Raising a lower bound a few operators at a time: 6 electrons in 6 orbitals of BeO at 1.29 Å

BeO, with its nuclei 1.29 Å apart along z. We keep 6 electrons in 6 atom-centred combinations of RHF/cc-pVTZ orbitals, and freeze the other 6. They are 1 = sp(O), 2 = px(Be), 3 = px(O), 4 = py(Be), 5 = py(O), 6 = sp(Be).

Let a_p and b_p remove an up and a down electron from orbital p, and E_pq = a_p†a_q + b_p†b_q. Then H = Σ h_pq E_pq + ½ Σ (pq|rs) (E_pq E_rs − δ_qr E_ps) is defined by these rounded integrals, with h_pq = h_qp and (pq|rs) = (qp|rs) = (rs|pq). Any others are set to zero. That can drop small repulsion integrals. With that and the rounding, this H is only a model of the active space. Energies are in millihartree.
h11 = −3712, h22 = −1643, h33 = −3588, h44 = −1643, h55 = −3588, h66 = −1481, h16 = −13, h23 = −81, h45 = −81
(11|11) = 836, (11|22) = 280, (11|33) = 713, (11|44) = 280, (11|55) = 713, (11|66) = 221, (22|22) = 376, (22|33) = 310, (22|44) = 335, (22|55) = 301, (22|66) = 343, (33|33) = 806, (33|44) = 301, (33|55) = 725, (33|66) = 238, (44|44) = 376, (44|55) = 310, (44|66) = 343, (55|55) = 806, (55|66) = 238, (66|66) = 430
(12|12) = 5, (13|13) = 67, (14|14) = 5, (15|15) = 67, (23|23) = 7, (24|24) = 20, (26|26) = 50, (35|35) = 40, (36|36) = 2, (45|45) = 7, (46|46) = 50, (56|56) = 2
(11|16) = 10, (11|23) = −19, (11|45) = −19, (22|16) = 2, (22|23) = 5, (22|45) = 4, (33|16) = 9, (33|23) = −15, (33|45) = −13, (44|16) = 2, (44|23) = 4, (44|45) = 5, (55|16) = 9, (55|23) = −13, (55|45) = −15, (66|16) = 7, (66|23) = −6, (66|45) = −6
(12|13) = −8, (12|26) = −8, (13|26) = 2, (13|36) = −3, (14|15) = −8, (14|46) = −8, (15|46) = 2, (15|56) = −3, (23|45) = 5, (24|35) = 5, (26|36) = −8, (46|56) = −8

E₀ is the lowest energy of this finite-basis H for 6 electrons with total spin 0. ⟨H⟩ is linear in the moments γ_pq = ⟨E_pq⟩ and Γ(pq|rs) = ⟨E_pq E_rs⟩ − δ_qr γ_ps, the spin-free one- and two-electron reduced density matrices (RDMs). As H is real, we can take the state to be real, with γ_pq = γ_qp and Γ(pq|rs) = Γ(rs|pq) = Γ(qp|sr). Minimizing ⟨H⟩ over all values of the moments that meet a chosen set of necessary conditions is a semidefinite program, and gives a lower bound (the variational 2-RDM method, or bootstrap).

Our operators are the excitations E_pq, the triplet excitations M_pq = √6 b_p†a_q, the singlet pairs S_pq = b_q a_p + b_p a_q, the triplet pairs T_pq = √6 a_q a_p, the hole pairs S† and T†, and c_p = √2 a_p and c†. The square roots only clear fractions. Averaging a state over all directions of its spin leaves γ and Γ unchanged, so we always do so, for trial states too. Then γ and Γ determine the averages of our operators' products. Normal ordering gives
⟨E_pq†E_rs⟩ = δ_pr γ_qs + Γ(qp|rs)
⟨M_pq†M_rs⟩ = 3δ_pr γ_qs − Γ(qp|rs) − 2Γ(qs|rp)
⟨S_pq†S_rs⟩ = Γ(pr|qs) + Γ(ps|qr)
⟨T_pq†T_rs⟩ = Γ(pr|qs) − Γ(ps|qr)
For holes, add 2δ_pq w_rs + 2δ_rs w_pq − δ_ps w_rq − δ_rq w_ps to each Γ(pq|rs), where w = δ − γ.

The N-representability conditions that we impose are:
- Sum rules, two for the number of electrons and one for the total spin: Σ γ_pp = 6, Σ_r Γ(pq|rr) = 5γ_pq and Σ_r Γ(pr|rq) = −γ_pq.
- Box bounds: 0 ≤ γ_pp ≤ 2, 0 ≤ Γ(pp|qq) ≤ 4, and any other γ is within ±1 and Γ within ±2.
- ⟨A†A⟩ ≥ 0 for each single operator A above.
- The square O†O has ⟨O†O⟩ ≥ 0 for every real combination O of the operators in a chosen basis, so that their moment matrix ⟨A†B⟩ is positive semidefinite. It has a block for each type of operator, and the constant 1 counts as type E. Complete blocks give the P (S, T), Q (S†, T†) and G (E, M) conditions.

This H is small enough to diagonalize, so we do that first. To make a trial state, we take the main kets of the exact lowest state, and optimize and round their amplitudes. This trial state, which we don't normalize, gives an upper bound. In its kets, pq creates the singlet pair a_p†b_q† + a_q†b_p†, and pp creates a_p†b_p†.
ψ = 200|11 33 55⟩ + 166|11 23 55⟩ + 166|11 33 45⟩ + 78|11 23 45⟩ + 61|11 22 55⟩ + 61|11 33 44⟩ − 54|16 33 55⟩ − 24|16 23 55⟩ − 24|16 33 45⟩ + 15|11 22 45⟩ + 15|11 23 44⟩ − 8|22 33 55⟩ − 8|33 44 55⟩ + 6|11 24 35⟩ − 5|13 26 55⟩ − 5|15 33 46⟩ − 5|16 23 45⟩ − 4|16 22 55⟩ − 4|16 33 44⟩ + 4|33 55 66⟩ − 2|22 33 45⟩ − 2|23 44 55⟩ − |12 34 56⟩ + |13 25 46⟩
Its energy is U ≈ −11585.461, and its correlation energy, counted from the determinant of its most occupied natural orbitals, is 57. The orbitals hold 1.95, 0.46, 1.54, 0.46, 1.54 and 0.05 electrons. By the gap we mean U minus the lower bound, and by a gain or loss a rise or fall of the lower bound. We also solve with complete blocks beforehand, and use that bound and E₀ to judge our progress and decide when to stop.

We start with the operators that act only within orbitals {1, 6} or {2, 3, 4, 5}:
Complete blocks: c, c†
Block E: all but E12, E13, E14, E15, E21, E26, E31, E36, E41, E46, E51, E56, E62, E63, E64 and E65
Block M: all but M12, M13, M14, M15, M21, M26, M31, M36, M41, M46, M51, M56, M62, M63, M64 and M65
Block S: all but S12, S13, S14, S15, S26, S36, S46 and S56
Block S†: all but S12†, S13†, S14†, S15†, S26†, S36†, S46† and S56†
Block T: T16, T23, T24, T25, T34, T35, T45
Block T†: T16†, T23†, T24†, T25†, T34†, T35†, T45†
The bound is then −11596.66.

At each step we look for single operators or small groups that would rule out the current minimizer, and shortlist them, mainly by cheap estimates that use ψ. We try each candidate by solving again, and keep the one that raises the bound most per operator. Those that we show or work through are picked afterwards: the winner, and a sample that favours large gains and violations. Choices are made before rounding, and ties or very near ties are broken arbitrarily. Gains, losses and computed bounds follow from the rounded gaps, so a very small gain or loss shows as zero. Moments, matrix entries, weights and other diagnostics are each rounded from unrounded values, so they can disagree in the last digits, or show as zero when small. Numbers are computed in floating point unless they are called proved. Proved bounds are rounded outwards, and the windows between them come from the printed numbers, as do percentages. By the minimizer we mean the optimal moments, taken near their analytic centre if they aren't unique.

The dual solution is a certificate: it writes ⟨H⟩ as the bound plus nonnegative terms, such as weighted squares. A term's slack is its value in ψ, so the slacks add up to the gap and show where the bound, or ψ, falls short. In a tight certificate, an operator's square can therefore have a large weight only if the operator nearly annihilates ψ. A certificate's split into squares isn't unique, so squares that we quote in different places can come from different splits. If a square averages to −v at the minimizer, forcing it up to zero should raise the bound by about kv²/2, where k is its stiffness. A new operator often gains more than that, since it allows other squares too. One extra solve gives the stiffness of every square: 1/k = gᵀ(∇²Φ)⁻¹g, where g is the gradient of that average with respect to the independent moments, and Φ = −μ Σ log det is the interior-point solver's barrier, summed over the blocks and scalar inequalities, at the central path's point with μ = gap/200.

Step 1. The gap is 11.20. We try 12 candidates, and show 6.
Slack in each block or other part of the certificate, leaving out any that rounds to zero: single operators 0.8, E 7.2, M 0.9, S 0.3, S† 1.3, T 0.5, T† 0.2.
Terms with most slack, taking at most one from each block: the square of E11 + 0.68 E33 + 0.68 E55 − 4.39 + … with weight 170 has 5.0.
The off-diagonal moments that lower the minimizer's energy most, relative to ψ, are Γ(16|33) = −0.60 (−0.48 in ψ; coefficient 18 in ⟨H⟩, counting every term with this moment), Γ(16|55) = −0.60 (−0.48 in ψ; coefficient 18 in ⟨H⟩) and Γ(11|16) = −0.35 (−0.28 in ψ; coefficient 20 in ⟨H⟩).
add | lowest eigenvector of the enlarged matrix | eigenvalue −v | eigenvector's square in ψ | k | kv²/2 | gain
M21, M26, M36 | 0.8 M36 + 0.5 M26 + 0.09 M21 | −0.088 | 0.0071 | 240 | 0.93 | 3.18
M26, M36 | 0.9 M36 + 0.4 M26 | −0.066 | 0.0026 | 300 | 0.65 | 2.07
M41, M46, M56 | 0.8 M56 + 0.5 M46 + 0.09 M41 | −0.088 | 0.0071 | 240 | 0.93 | 3.18
T15, T46, T56 | 0.9 T46 − 0.5 T56 + 0.06 T15 | −0.084 | 0.0031 | 560 | 2.0 | 3.01
T46, T56 | 0.9 T46 − 0.4 T56 | −0.073 | 0.0020 | 530 | 1.4 | 1.72
T15†, T56† | T15† + 0.2 T56† | −0.028 | 0.0040 | 1100 | 0.43 | 0.46
We keep M21, M26 and M36.

Step 2. The gap is 8.02. We try 12 candidates, and show 8.
Slack by part: single operators 0.7, E 3.9, M 1.6, S 0.3, S† 0.9, T 0.6.
Off the diagonal, the energy is lowered most by Γ(16|33) = −0.59 (−0.48 in ψ; coefficient 18 in ⟨H⟩), Γ(16|55) = −0.57 (−0.48 in ψ; coefficient 18 in ⟨H⟩) and Γ(11|16) = −0.34 (−0.28 in ψ; coefficient 20 in ⟨H⟩).
The minimizer has Γ(45|66) = 0.11 (0.03 in ψ; coefficient −12 in ⟨H⟩). For A = T46, B = T56 and C = T15,
⟨A†A⟩ = Γ(44|66) − Γ(46|64) = 0
⟨A†B⟩ = Γ(45|66) − Γ(46|65) = 0.15, ⟨B†B⟩ = Γ(55|66) − Γ(56|65) = 0.30
⟨A†C⟩ = Γ(14|56) − Γ(16|54) = 0.18, ⟨B†C⟩ = Γ(15|56) − Γ(16|55) = 0.85, ⟨C†C⟩ = Γ(11|55) − Γ(15|51) = 4.36
So O = A − 0.6B + 0.1C has ⟨O†O⟩ = −0.094, against 0.015 in ψ.
Adding T15, T46 and T56 would give the enlarged matrix the lowest eigenvalue −0.074, whose eigenvector's square has stiffness 700, which suggests a gain of 1.9. They gain 1.72, though none of them helps alone.
Other candidates:
add | eigenvector | −v | in ψ | k | kv²/2 | gain
E12, E13 | 0.9 E12 − 0.5 E13 | −0.030 | 0.0016 | 2300 | 1.0 | 1.04
M12 | 0.7 M12 + 0.6 M36 + 0.4 M26 + 0.04 M21 | −0.028 | 0.0069 | 38 | 0.01 | 0.01
M14, M15 | 0.9 M14 − 0.4 M15 | −0.047 | 0.0061 | 950 | 1.0 | 1.44
M41, M46, M56 | 0.9 M56 + 0.5 M46 + 0.07 M41 | −0.10 | 0.003 | 340 | 1.7 | 3.12
M46, M56 | 0.9 M56 + 0.4 M46 | −0.083 | 0.0039 | 400 | 1.4 | 2.75
T46, T56 | 0.9 T46 − 0.4 T56 | −0.065 | 0.0015 | 740 | 1.6 | 1.43
T14†, T15†, T46† | 0.8 T15† + 0.5 T14† + 0.07 T46† | −0.060 | 0.0044 | 840 | 1.5 | 1.57
We keep M46 and M56. Since M46 takes an electron from the nearly empty sp(Be), it nearly annihilates ψ, and its square averages to only 0.14 there. The new certificate has M46 in the square of M56 + 0.31 M46, with weight 63.

Step 3. The gap is 5.27. We try 16 candidates, and show 6.
Slack by part: single operators 0.3, E 1.9, M 1.7, S 0.5, S† 0.4, T 0.5.
Terms with most slack: the square of E55 + 0.99 E33 + 0.96 E11 − 4.33 + … with weight 178 has 1.4; the square of M44 + 0.9 M22 + 0.85 M55 + 0.84 M33 + … with weight 63 has 1.2; the square of S11† + 0.19 S55† + 0.18 S33† − 0.06 S16† + … with weight 105 has 0.34.
Off the diagonal, the energy is lowered most by Γ(16|55) = −0.56 (−0.48 in ψ; coefficient 18 in ⟨H⟩), Γ(16|33) = −0.55 (−0.48 in ψ; coefficient 18 in ⟨H⟩) and Γ(11|16) = −0.33 (−0.28 in ψ; coefficient 20 in ⟨H⟩).
The minimizer has Γ(33|66) = 0.16 (0.09 in ψ) and Γ(23|66) = 0.07 (0.03 in ψ; coefficient −12 in ⟨H⟩). For A = M36, B = M26, C = M21 and D = M62,
⟨A†A⟩ = 3γ66 − 2Γ(33|66) − Γ(36|63) = 0.0273
⟨A†B⟩ = −2Γ(23|66) − Γ(26|63) = −0.0805, ⟨B†B⟩ = 3γ66 − 2Γ(22|66) − Γ(26|62) = 0.2766
⟨A†C⟩ = −Γ(12|36) − 2Γ(16|32) = 0.165, ⟨B†C⟩ = 3γ16 − Γ(12|26) − 2Γ(16|22) = −0.854, ⟨C†C⟩ = 3γ11 − 2Γ(11|22) − Γ(12|21) = 4.43
⟨A†D⟩ = −3Γ(26|36) = 0.035, ⟨B†D⟩ = −3Γ(26|26) = 0.039, ⟨C†D⟩ = −3Γ(12|62) = −0.04, ⟨D†D⟩ = 3γ22 − 2Γ(22|66) − Γ(26|62) = 1.36
So O = A + 0.44B + 0.05C − 0.04D has ⟨O†O⟩ = −0.0018, against 0.0043 in ψ.
Adding M62 would give eigenvalue −0.0015 and stiffness 2300, so we expect less than 0.01. It gains 0.01.
Other candidates:
add | eigenvector | −v | in ψ | k | kv²/2 | gain
E14, E15 | 0.9 E14 − 0.5 E15 | −0.023 | 0.0016 | 2100 | 0.56 | 0.50
M13 | 0.9 M36 + 0.4 M26 + 0.07 M13 + 0.05 M21 | −0.0010 | 0.0023 | 1900 | <0.01 | 0.00
M41 | 0.9 M56 + 0.5 M46 + 0.07 M41 | −0.010 | 0.0042 | 4300 | 0.22 | 0.37
T46, T56 | 0.9 T46 − 0.4 T56 | −0.044 | 0.0017 | 520 | 0.50 | 0.42
T14†, T15† | 0.9 T15† + 0.4 T14† | −0.041 | 0.0021 | 480 | 0.40 | 0.28
We keep M41, which moves an electron from sp(O) to py(Be) and flips its spin.

Step 4. The gap is 4.90. We try 17 candidates, and show 10.
The minimizer has Γ(33|66) = 0.15 (0.09 in ψ) and Γ(23|66) = 0.059 (0.031 in ψ; coefficient −12 in ⟨H⟩). For A = M36, B = M26, C = M21 and D = M62,
⟨A†A⟩ = 3γ66 − 2Γ(33|66) − Γ(36|63) = 0.02214
⟨A†B⟩ = −2Γ(23|66) − Γ(26|63) = −0.06996, ⟨B†B⟩ = 3γ66 − 2Γ(22|66) − Γ(26|62) = 0.2535
⟨A†C⟩ = −Γ(12|36) − 2Γ(16|32) = 0.1681, ⟨B†C⟩ = 3γ16 − Γ(12|26) − 2Γ(16|22) = −0.851, ⟨C†C⟩ = 3γ11 − 2Γ(11|22) − Γ(12|21) = 4.42
⟨A†D⟩ = −3Γ(26|36) = 0.028, ⟨B†D⟩ = −3Γ(26|26) = 0.027, ⟨C†D⟩ = −3Γ(12|62) = −0.04, ⟨D†D⟩ = 3γ22 − 2Γ(22|66) − Γ(26|62) = 1.37
So O = A + 0.4B + 0.04C − 0.03D has ⟨O†O⟩ = −0.0010, against 0.0028 in ψ.
Adding M62 would give eigenvalue −0.00087 and stiffness 4400, so we expect less than 0.01. It gains 0.01.
Other candidates:
add | eigenvector | −v | in ψ | k | kv²/2 | gain
E12, E13 | 0.9 E12 − 0.5 E13 | −0.019 | 0.0015 | 2100 | 0.38 | 0.40
E14, E15 | 0.9 E14 − 0.5 E15 | −0.019 | 0.0015 | 2100 | 0.38 | 0.40
M14 | 0.7 M56 + 0.6 M14 + 0.4 M46 + … | −0.014 | 0.0060 | 37 | <0.01 | 0.00
M31 | 0.9 M36 + 0.3 M26 + 0.1 M31 + 0.09 M21 | −0.0041 | 0.0018 | 3100 | 0.03 | 0.08
M51 | 0.9 M56 + 0.3 M46 + 0.1 M51 + 0.09 M41 | −0.0041 | 0.0018 | 3100 | 0.03 | 0.08
M64 | 0.9 M56 + 0.4 M46 + 0.04 M41 − 0.03 M64 | −0.00087 | 0.0021 | 4400 | <0.01 | 0.01
T46, T56 | 0.9 T46 − 0.4 T56 | −0.030 | 0.0017 | 540 | 0.24 | 0.30
T12†, T13† | 0.9 T13† + 0.4 T12† | −0.034 | 0.0021 | 430 | 0.25 | 0.20
T14†, T15† | 0.9 T15† + 0.4 T14† | −0.034 | 0.0021 | 430 | 0.25 | 0.20
We keep E12 and E13. The operator E13 − 1.9 E12 takes an electron from the antibonding combination of px(O) and px(Be), φ3 − 1.9φ2 (where φ_p is orbital p), which holds only 0.06 electrons. So its square averages to only 0.0066 in ψ, against 0.045 for E13 alone. The new certificate has E13 in the square of E12 − 0.49 E13, with weight 32, and its cross terms with E13 supply −31 of the coefficient −162 of γ23 in ⟨H⟩.

Step 5. The gap is 4.50. We try 23 candidates, and show 7.
(a) The minimizer has Γ(46|65) = −0.052 (−0.020 in ψ; coefficient −16 in ⟨H⟩), Γ(45|66) = 0.057 (0.031 in ψ; coefficient −12 in ⟨H⟩), Γ(44|66) = 0.006, Γ(46|64) = −0.006, Γ(55|66) = 0.15 and Γ(56|65) = −0.07. For O = T46 − 0.4 T56,
⟨O†O⟩ = [Γ(44|66) − Γ(46|64)] + 0.16[Γ(55|66) − Γ(56|65)] − 0.8[Γ(45|66) − Γ(46|65)] = 0.012 + 0.035 − 0.087 = −0.040, against 0.0016 in ψ.
Adding T46 and T56 would give eigenvalue −0.036 and stiffness 570, so we expect 0.37. They gain 0.43, though neither helps alone.
(b) The minimizer has Γ(14|51) = −0.723 (−0.757 in ψ; coefficient −16 in ⟨H⟩), γ44 = 0.461, γ45 = 0.770, γ55 = 1.53, Γ(14|41) = −0.457 and Γ(15|51) = −1.47. For O = E14 − 0.6 E15,
⟨O†O⟩ = [γ44 + Γ(14|41)] + 0.36[γ55 + Γ(15|51)] − 1.2[γ45 + Γ(14|51)] = 0.004 + 0.022 − 0.056 = −0.030, against 0.0026 in ψ.
Adding E14 and E15 would give eigenvalue −0.023 and stiffness 2500, so we expect 0.66. They gain 0.57, though neither helps alone.
Gains from other candidates: E21 → 0.07; E31 → 0.08; M12 → 0.00; M13 → 0.00; T14 and T46 → 0.27.
We keep E14 and E15. The operator E15 − 1.9 E14 takes an electron from the antibonding combination of py(O) and py(Be), φ5 − 1.9φ4, which holds only 0.06 electrons. So its square averages to only 0.0066 in ψ, against 0.045 for E15 alone. The new certificate has E15 in the square of E14 − 0.46 E15, with weight 40, and its cross terms with E15 supply −37 of the coefficient −162 of γ45 in ⟨H⟩.

Step 6. The gap is 3.93. We try 29 candidates, and show 11.
Terms with most slack: the square of E33 + E55 + 0.87 E11 − 4.25 + … with weight 205 has 1.4; the square of M22 + M44 + 0.91 M33 + 0.91 M55 + … with weight 38 has 0.37.
(a) The minimizer has Γ(33|66) = 0.14 (0.09 in ψ). For A = M36, B = M12 and C = M26,
⟨A†A⟩ = 3γ66 − 2Γ(33|66) − Γ(36|63) = 0.021
⟨A†B⟩ = −Γ(12|63) − 2Γ(13|62) = −0.009, ⟨B†B⟩ = 3γ22 − 2Γ(11|22) − Γ(12|21) = 0.018
⟨A†C⟩ = −2Γ(23|66) − Γ(26|63) = −0.065, ⟨B†C⟩ = −3Γ(12|62) = −0.043, ⟨C†C⟩ = 3γ66 − 2Γ(22|66) − Γ(26|62) = 0.22
So O = A + 0.8B + 0.4C has ⟨O†O⟩ = −0.026, against 0.011 in ψ.
Adding M12 would give eigenvalue −0.015 and stiffness 46, so we expect 0.01. It gains 0.00.
(b) The minimizer has Γ(45|66) = 0.046 (0.031 in ψ; coefficient −12 in ⟨H⟩) and Γ(46|64) = −0.014 (−0.009 in ψ; coefficient 50 in ⟨H⟩). For A = S46 and B = S56,
⟨A†A⟩ = Γ(44|66) + Γ(46|64) = 0
⟨A†B⟩ = Γ(45|66) + Γ(46|65) = 0.020, ⟨B†B⟩ = Γ(55|66) + Γ(56|65) = 0.08
So O = A − 0.2B has ⟨O†O⟩ = −0.0048, against 0.00020 in ψ.
Adding S46 and S56 would give eigenvalue −0.0045 and stiffness 15000, so we expect 0.15. They gain 0.22, though neither helps alone.
(c) The minimizer has Γ(11|33) = 2.94 (2.98 in ψ). For A = S13† and B = S12†,
⟨A†A⟩ = 2 − γ11 − γ33 + Γ(11|33) + Γ(13|31) = 0
⟨A†B⟩ = −γ23 + Γ(11|23) + Γ(12|31) = −0.016, ⟨B†B⟩ = 2 − γ11 − γ22 + Γ(11|22) + Γ(12|21) = 0.06
So O = A + 0.2B has ⟨O†O⟩ = −0.0040, against 0.00021 in ψ.
Adding S12† and S13† would give eigenvalue −0.0036 and stiffness 19000, so we expect 0.12. They gain 0.29, though neither helps alone.
Gains from other candidates: E31 → 0.11; E36 → 0.00; E41 → 0.09; E51 → 0.11; M14 → 0.00; M51 → 0.11; M64 → 0.01; S14†, S15† and S46† → 0.36.
We keep S12† and S13†. Since S12† puts an electron into the nearly full sp(O), it nearly annihilates ψ, and its square averages to only 0.051 there. The new certificate has S12† in the square of S13† + 0.16 S12†, with weight 119, and its cross terms with S12† supply −39 of the coefficient −162 of γ23 in ⟨H⟩.

Step 7. The gap is 3.64. We try 30 candidates, and show 10.
Slack by part: single operators 0.30, E 1.94, M 0.40, S 0.17, S† 0.44, T 0.28, T† 0.11.
Off the diagonal, the energy is lowered most by Γ(16|33) = −0.53 (−0.48 in ψ; coefficient 18 in ⟨H⟩), Γ(16|55) = −0.53 (−0.48 in ψ; coefficient 18 in ⟨H⟩) and Γ(11|16) = −0.318 (−0.283 in ψ; coefficient 20 in ⟨H⟩).
add | eigenvector | −v | in ψ | k | kv²/2 | gain
E21 | 0.9 E12 − 0.4 E13 + 0.04 E21 | −0.0020 | 0.0012 | 70000 | 0.14 | 0.13
S14†, S15† | S15† + 0.2 S14† | −0.0037 | 0.00022 | 20000 | 0.14 | 0.32
E31 | 0.9 E12 − 0.4 E13 − 0.07 E31 | −0.0024 | 0.0011 | 59000 | 0.17 | 0.16
E36 | 0.9 E12 − 0.4 E13 − 0.3 E36 | −0.0014 | 0.0032 | 1900 | <0.01 | 0.00
E65 | 0.8 E14 − 0.6 E15 + 0.05 E65 | −0.00085 | 0.0012 | 38000 | 0.01 | 0.03
M12 | 0.7 M36 + 0.6 M12 + 0.4 M26 + … | −0.016 | 0.0053 | 59 | 0.01 | 0.01
M14 | 0.7 M56 + 0.6 M14 + 0.4 M46 + … | −0.015 | 0.0052 | 57 | 0.01 | 0.01
M14, M64 | 0.7 M14 + 0.6 M56 + 0.3 M46 − 0.1 M64 + … | −0.027 | 0.0031 | 62 | 0.02 | 0.05
S46, S56 | S46 − 0.2 S56 | −0.0047 | 0.00022 | 12000 | 0.13 | 0.10
S14†, S15†, S46† | 0.9 S15† + 0.4 S14† − 0.04 S46† | −0.0040 | 0.00011 | 17000 | 0.14 | 0.34
We keep S14† and S15†. The new certificate has S14† in the square of S15† + 0.17 S14†, with weight 147, and its cross terms with S14† supply −50 of the coefficient −162 of γ45 in ⟨H⟩.

Step 8. The gap is 3.32. We try 31 candidates, and show 12.
(a) The minimizer has Γ(26|62) = −0.0124 (−0.0090 in ψ; coefficient 50 in ⟨H⟩) and Γ(23|66) = 0.038 (0.031 in ψ; coefficient −12 in ⟨H⟩). For A = S26 and B = S36,
⟨A†A⟩ = Γ(22|66) + Γ(26|62) = 0
⟨A†B⟩ = Γ(23|66) + Γ(26|63) = 0.015, ⟨B†B⟩ = Γ(33|66) + Γ(36|63) = 0.07
So O = A − 0.2B has ⟨O†O⟩ = −0.0032, against 0.00020 in ψ.
Adding S26 and S36 would give eigenvalue −0.0030 and stiffness 17000, so we expect 0.08. They gain 0.05, though neither helps alone.
(b) The minimizer has Γ(12|31) = −0.751 (−0.757 in ψ; coefficient −16 in ⟨H⟩) and Γ(12|21) = −0.4572 (−0.4539 in ψ; coefficient 5 in ⟨H⟩). For A = E12, B = E13 and C = E31,
⟨A†A⟩ = γ22 + Γ(12|21) = 0.0104
⟨A†B⟩ = γ23 + Γ(12|31) = 0.0229, ⟨B†B⟩ = γ33 + Γ(13|31) = 0.050
⟨A†C⟩ = Γ(12|13) = 0.032, ⟨B†C⟩ = Γ(13|13) = −0.010, ⟨C†C⟩ = γ11 + Γ(13|31) = 0.46
So O = A − 0.4B − 0.1C has ⟨O†O⟩ = −0.0025, against 0.0024 in ψ.
Adding E31 would give eigenvalue −0.0024 and stiffness 61000, so we expect 0.18. It gains 0.17.
(c) The minimizer has Γ(55|66) = 0.120 (0.093 in ψ). For A = M56, B = M14 and C = M46,
⟨A†A⟩ = 3γ66 − 2Γ(55|66) − Γ(56|65) = 0.016
⟨A†B⟩ = −Γ(14|65) − 2Γ(15|64) = −0.010, ⟨B†B⟩ = 3γ44 − 2Γ(11|44) − Γ(14|41) = 0.018
⟨A†C⟩ = −2Γ(45|66) − Γ(46|65) = −0.052, ⟨B†C⟩ = −3Γ(14|64) = −0.040, ⟨C†C⟩ = 3γ66 − 2Γ(44|66) − Γ(46|64) = 0.19
So O = A + 0.8B + 0.4C has ⟨O†O⟩ = −0.025, against 0.011 in ψ.
Adding M14 would give eigenvalue −0.015 and stiffness 73, so we expect 0.01. It gains 0.01.
Gains from other candidates: E21 → 0.14; E41 → 0.14; E46 → 0.08; E51 → 0.17; M12 → 0.01; M51 → 0.05; S15, S46 and S56 → 0.07; S46 and S56 → 0.05; S46† → 0.02.
We keep E31, which moves an electron from sp(O) to px(O). The new certificate has E31 in the square of E12 − 0.45 E13 − 0.06 E31, with weight 77, and its cross terms with E31 supply −10 of the coefficient −16 of Γ(12|13) in ⟨H⟩.

Step 9. The gap is 3.15. We try 26 candidates, and show 8.
(a) The minimizer has Γ(14|41) = −0.459 (−0.454 in ψ; coefficient 5 in ⟨H⟩) and Γ(14|15) = 0.033 (0.017 in ψ; coefficient −16 in ⟨H⟩). For A = E14, B = E15 and C = E51,
⟨A†A⟩ = γ44 + Γ(14|41) = 0.0101
⟨A†B⟩ = γ45 + Γ(14|51) = 0.0225, ⟨B†B⟩ = γ55 + Γ(15|51) = 0.050
⟨A†C⟩ = Γ(14|15) = 0.033, ⟨B†C⟩ = Γ(15|15) = −0.011, ⟨C†C⟩ = γ11 + Γ(15|51) = 0.46
So O = A − 0.4B − 0.1C has ⟨O†O⟩ = −0.0028, against 0.0024 in ψ.
Adding E51 would give eigenvalue −0.0027 and stiffness 56000, so we expect 0.20. It gains 0.20.
(b) The minimizer has Γ(55|66) = 0.117 (0.093 in ψ). For A = M56, B = M46, C = M41 and D = M64,
⟨A†A⟩ = 3γ66 − 2Γ(55|66) − Γ(56|65) = 0.01571
⟨A†B⟩ = −2Γ(45|66) − Γ(46|65) = −0.05112, ⟨B†B⟩ = 3γ66 − 2Γ(44|66) − Γ(46|64) = 0.1882
⟨A†C⟩ = −Γ(14|56) − 2Γ(16|54) = 0.1759, ⟨B†C⟩ = 3γ16 − Γ(14|46) − 2Γ(16|44) = −0.8044, ⟨C†C⟩ = 3γ11 − 2Γ(11|44) − Γ(14|41) = 4.43
⟨A†D⟩ = −3Γ(46|56) = 0.0175, ⟨B†D⟩ = −3Γ(46|46) = 0.017, ⟨C†D⟩ = −3Γ(14|64) = −0.04, ⟨D†D⟩ = 3γ44 − 2Γ(44|66) − Γ(46|64) = 1.39
So O = A + 0.46B + 0.04C − 0.02D has ⟨O†O⟩ = −0.00033, against 0.0010 in ψ.
Adding M64 would give eigenvalue −0.00032 and stiffness 20000, so we expect less than 0.01. It gains 0.01.
Gains from other candidates: E41 → 0.16; M14 → 0.02; M51 → 0.05; S46 and S56 → 0.05; S26† → 0.02; S46† → 0.02.
We keep E51, which moves an electron from sp(O) to py(O).

Step 10. The gap is 2.950. We try 34 candidates, and show 6.
Gains from some candidates: E64 → 0.045; M14 → 0.004; M31 → 0.045; S46 and S56 → 0.048; T12, T13 and T26 → 0.067; T12, T26 and T36 → 0.009.
A larger group can help where its members can't. So when progress is slow, we may also add many of a block's operators at once, and repeatedly drop those that the certificate needs least. Of the groups along the way that are small enough for one step (never over 14) and keep over 15% of the gain that the pruning starts with, we take the one that gains most per operator. Blocks that are hardly violated or lack fewer than four operators are left out. A dash means that the operators added gain too little to be worth pruning, or that pruning left no such group.
block | lowest eigenvalue if complete | missing operators | gain from all | group left by pruning | its gain | per operator
E | −0.016 | 10 | 0.488 | E62, E64, E65 | 0.256 | 0.085
M | −0.032 | 10 | 0.382 | M31, M51 | 0.123 | 0.062
S | −0.0040 | 8 | 0.213 | S13, S15, S26, S36, S46, S56 | 0.211 | 0.035
S† | −0.0012 | 4 | 0.074 | – | – | –
T | −0.010 | 8 | 0.215 | T12, T13, T14, T15, T26, T46 | 0.204 | 0.034
T† | −0.011 | 8 | 0.331 | T12†, T13†, T14†, T15†, T26†, T36†, T46†, T56† | 0.331 | 0.041
We keep E62, E64 and E65.

With 19 operators added, the bound is −11588.155 and the gap is 2.694. We stop here to keep the program small.

To judge what completing one block would gain, we can add up kv²/2 over the negative eigenvectors that it would have at the last minimizer:
block | lowest eigenvalue | Σ kv²/2 | gain
E | −0.010 | 0.077 | 0.232
M | −0.042 | 0.10 | 0.435
S | −0.0077 | 0.27 | 0.328
S† | −0.0056 | 0.14 | 0.339
T | −0.0039 | 0.036 | 0.108
T† | −0.0029 | 0.040 | 0.142
Completing every block, which gives all of P, Q and G, would leave a gap of 1.882. Adding the T1 and T2 conditions as well, ⟨O†O + OO†⟩ ≥ 0 for every cubic O, would leave 0.453.

The sum-of-squares certificate for the conditions that we chose, rounded to rational numbers and verified in exact arithmetic, proves E₀ ≥ −11588.155. These are some of its main squares:
weight | operator | slack
267 | E55 + 0.86 E33 + 0.7 E11 − 3.84 + … | 1.24
57 | E33 − 0.91 E32 + 0.46 E54 − 1.99 + … | 0.11
43 | S33† + 0.56 S23† + 0.28 S55† + 0.17 S22† + … | 0.02
39 | E35 − 0.7 E34 + 0.49 E24 − 0.48 E42 + … | 0.03
37 | E53 − 0.89 E52 − 0.53 E34 − 0.4 E24 + … | 0.03
23 | M54 + 0.74 M32 − 0.71 M55 − 0.61 M33 + … | 0.05
The operator E33 − 1.9 E32 takes an electron from the antibonding combination of px(O) and px(Be), φ3 − 1.9φ2, which holds only 0.06 electrons. So its square averages to only 0.43 in ψ, against 2.7 for E33 alone.

With the trial state, we have proved −11588.155 ≤ E₀ ≤ −11585.461, a window of 2.694, or 4.7% of ψ's correlation energy. Our earlier diagonalization gave E₀ ≈ −11585.702, so the lower bound is off by 2.453 and the upper by 0.241.